Borromean windows of AABB and its parts, in soft-core wells

Particles move in the three-dimensional continuum at zero total momentum, with H = Σkᵢpᵢ² + gΣxᵢⱼ v(rᵢⱼ), p = −i∇ and v(r) = 2 exp(−(r/0.5)²) − exp(−r²). Here k = ħ²/2m is 1 for A and 1/10 for B, and x is 1.5 for AA, 1 for AB and 0 for BB. Like particles are bosons. For AAB, ABB and AABB, numbered as written, bound the critical g above which H has negative spectrum. Which can be bound while none of their parts is?

Bounds are rounded outwards (lower ones down, upper ones up), which can only narrow a proved window. The table's ratios come from the printed bounds, and are also rounded outwards.

Counting nodes at zero energy shows that p² + gv first binds at g₀ ∈ [4.1876, 4.1877]. So a pair binds at g₀(kᵢ + kⱼ)/x, which is in [5.583, 5.584] for AA and [4.606, 4.607] for AB.
If the kinetic energy T is at least Σaᵢⱼpᵢⱼ², with each pᵢⱼ conjugate to rᵢⱼ, then H ≥ 0 for g ≤ g₀ min(a/x). The naive shares (kᵢ + kⱼ)/(number of bodies − 1) drop each pair's overall motion, and Hall and Post's (kᵢ + kⱼ)(mᵢ + mⱼ)/Σm do not. Better still, take a simplex with squared edges Dᵢⱼ, put (Dⱼₗ − Dᵢₗ)/2Dᵢⱼ of each spectator's pₗ into pᵢⱼ, match T whenever pᵢ = −pⱼ and the rest vanish, and tune D until a is nearly proportional to x. Shares and their equations are exact rationals, used unrounded, and decimals of a/x are rounded down. In the other direction, a trial state has negative energy above g = ⟨T⟩/⟨−Σxv⟩.

AAB. For AA and AB, the naive a/x = (2/3, 11/20) gives 2.303, and Hall and Post's (2/9, 1.008) gives only 0.930. Edges D₁₂ = 67 and D₁₃ = 45 give p₁₂ = (p₁ − p₂)/2 and p₁₃ = (p₁ − p₃)/2 − (11/45)p₂. Matching needs
a₁₂ + 1.1084 a₁₃ ≈ 2
(1/4) a₁₂ + 1.0653 a₁₃ ≈ 1.1
so T ≈ 1.156 p₁₂² + 0.7612 (p₁₃² + p₂₃²). Now a/x ≥ (0.7708, 0.7612), and nothing binds up to 3.187.

ABB. For AB, the naive a/x = 11/20 gives 2.303, and Hall and Post's 0.5761 gives 2.412. Edges D₁₂ = 14 and D₂₃ = 10 give p₁₂ = (p₁ − p₂)/2 − (1/7)p₃ and p₂₃ = (p₂ − p₃)/2. Matching needs
1.4133 a₁₂ + (1/4) a₂₃ ≈ 1.1
(25/98) a₁₂ + a₂₃ = 0.2
so T ≈ 0.7781 (p₁₂² + p₁₃²) + 0.001512 p₂₃². Now a/x ≥ 0.7780, and nothing binds up to 3.257.

AABB. For AA and AB, the naive a/x = (4/9, 11/30) gives 1.535, and Hall and Post's (4/33, 11/20) gives only 0.507. Edges D₁₂ = 60, D₁₃ = 42 and D₃₄ = 25 give p₁₂ = (p₁ − p₂)/2, p₁₃ = (p₁ − p₃)/2 − (3/14)p₂ − (17/84)p₄ and p₃₄ = (p₃ − p₄)/2. Matching needs
a₁₂ + (100/49) a₁₃ = 2
(1/4) a₁₂ + 1.5751 a₁₃ + (1/4) a₃₄ ≈ 1.1
0.3543 a₁₃ + a₃₄ ≈ 0.2
so T ≈ 0.8503 p₁₂² + 0.5633 (p₁₃² + p₁₄² + p₂₃² + p₂₄²) + 0.0004064 p₃₄². Now a/x ≥ (0.5668, 0.5633), and nothing binds up to 2.358.

Sums of correlated Gaussians (their number and time in brackets) give upper bounds. The last column is the critical g relative to the g at which one of the cluster's pairs first binds, so it is at most 1.
cluster | critical g ≥ | ≤, small basis | ≤, large basis | ratio
AAB | 3.187 | 3.862 (8, 0.1 s) | 3.825 (32, 0.8 s) | [0.691, 0.831]
ABB | 3.257 | 3.864 (8, 0.2 s) | 3.849 (32, 1.2 s) | [0.706, 0.836]
AABB | 2.358 | 2.987 (10, 0.3 s) | 2.974 (48, 6.0 s) | [0.511, 0.646]
AAB is bound with no bound part for 3.825 < g ≤ 4.606. ABB is bound with no bound part for 3.849 < g ≤ 4.606. AABB is bound with no bound part for 2.974 < g ≤ 3.187.